The ground-state spin of Fe₇ as a sulfide-bridged trigonal prism with one end capped

Sites 1, 2, 3, 4 are Fe³⁺ (s = 5/2); sites 5, 6, 7 are Fe²⁺ (s = 2). H = Σ J Sᵢ·Sⱼ over 12 bonds (model values, cm⁻¹):
J = 250 on 2–3, 2–4, 3–4
J = 200 on 1–2, 1–3, 1–4
J = 150 on 2–5, 3–6, 4–7
J = 50 on 5–6, 5–7, 6–7
Without diagonalizing, which total spin from 0 to 16 has the least energy E(S)? M is the total Sᶻ.

Bounds are rounded outwards (lower ones down, upper ones up). Differences and the percentage come from the printed bounds.

Lieb–Mattis fails on the loop 1–2–3–1, with its 3 antiferromagnetic bonds. A best collinear state turns 3, 4, 5 down and frustrates 1–2, 3–4, 6–7, for an energy −11287.5 + 2×3012.5 = −5262.5 and |M| = 2.

S(A) sums the spins on the sites A, and a ⊗ b → c gives the sizes of two spins and of their sum. In a coupled state Sᵢ acts as gᵢS(A) (projection theorem), with g = 1 at first. Joining A to B adds the energy K times the product S(A)·S(B), where K = Σ J gᵢgⱼ over the bonds between them:
  Align S(1,5) to 9/2: g = 4/9 for s = 2 and 5/9 for s = 5/2.
  Align S(3,7) to 9/2: g = 4/9 for s = 2 and 5/9 for s = 5/2.
  Align S(4,6) to 9/2: g = 4/9 for s = 2 and 5/9 for s = 5/2.
  S(3,7) with S(4,6), 9/2 ⊗ 9/2 → 0: product (0 − 24.75 − 24.75)/2 = −24.75, K = 250×(5/9)×(5/9) + 2×150×(4/9)×(5/9) + 50×(4/9)×(4/9) = 1450/9, energy −3987.5.
  S(1,5) with S₂, 9/2 ⊗ 5/2 → 2: product (6 − 24.75 − 8.75)/2 = −13.75, K = 200×(5/9) + 150×(4/9) = 1600/9, energy −22000/9.
So min E ≤ −3987.5 − 22000/9 < −6431.9, with S = 2 carried by S(1,2,5). A matrix-product state certifies E(2) ≤ −6625.2. Any sector with a lower bound above that is out.

Split H − 475M into solvable pieces, whose minima add up to a lower bound. M′ is a piece's own M:
  150 S₂·S₅ − 225M′ is least at 5/2 ⊗ 2 → 1/2: 150×(−7) − 225×(1/2) = −1162.5; likewise S₃·S₆ and S₄·S₇
  25 S(2,3,4)² is least at spin 1/2: 25×0.75 = 18.75
  25 S(5,6,7)² − 250M′ is least at spin 4: 25×20 − 250×4 = −500
  100 S(1,2,3,4)² − 250M′ is least at spin 1: 100×2 − 250×1 = −50
Bonds in several pieces get their full J: 200 + 50 = 250 on 2–3 (and bonds equivalent by symmetry). The pieces' fields total 250 on 1; 250 + 225 = 475 on 2…7. The field missing on single spins costs at most 225×(5/2) = 562.5. Subtract the squares' s(s+1) terms, 4606.25. The sum is −3×1162.5 + 18.75 − 500 − 50 − 562.5 − 4606.25 = −9187.5, so at M = S, E(S) ≥ −9187.5 + 475S. That reaches −6625.2 at S ≈ 5.39, and excludes S ≥ 6.

A moment bound minimizes ⟨H⟩ requiring only ⟨O†O⟩ ≥ 0 for spin polynomials O of a given degree (at degree 3, scalars and vectors on connected sites), and that S² acts as S(S+1) in the moments used. Optimality adds two facts about a sector's lowest state: ⟨[H, Sᵢ·Sⱼ×Sₖ]⟩ = 0, and ⟨[O, [H, O]]⟩ ≥ 0 for O = Σ c Sᵢ·Sⱼ. Certified bounds on E(S) (costs are for S = 2), with a dash where one wasn't run:
S | multiplets | degree 1 (6 moments, <0.1 s) ≥ | degree 2 (56, <0.1 s) ≥ | + optimality (56, 0.2 s) ≥ | + degree 3 (286, 0.8 s) ≥ | trial ≤
0 | 381 | −7489.2 | −6628.2 | −6599.4 | – | −6464.9
1 | 1090 | −7636.0 | −6728.1 | −6707.8 | −6627.2 | −6608.7
2 | 1650 | −7619.2 | −6720.6 | −6709.1 | −6643.6 | −6625.2
3 | 1995 | −7497.7 | −6589.4 | −6561.4 | −6491.8 | −6440.7
4 | 2105 | −7269.5 | −6317.7 | – | – | –
5 | 2004 | −6928.8 | −5925.5 | – | – | –
The spins not listed are already excluded.

Degree 1 removes none; degree 2 removes S = 3, 4 and 5; optimality removes S = 0; degree 3 removes none. E(2) is enclosed to 18.4 cm⁻¹ (0.28% of 6625.2). The bounds don't decide between S = 1 and 2. The trial energy for S = 1 is 16.5 cm⁻¹ above that for 2, and E(1) is enclosed to 18.5.

Uncertified mean ⟨Sᶻᵢ⟩ at M = S = 2 in the last relaxation (trial state in brackets): 2.12 (2.12) on {1}, −0.49 (−0.49) on {2,3,4}, 0.45 (0.45) on {5,6,7}.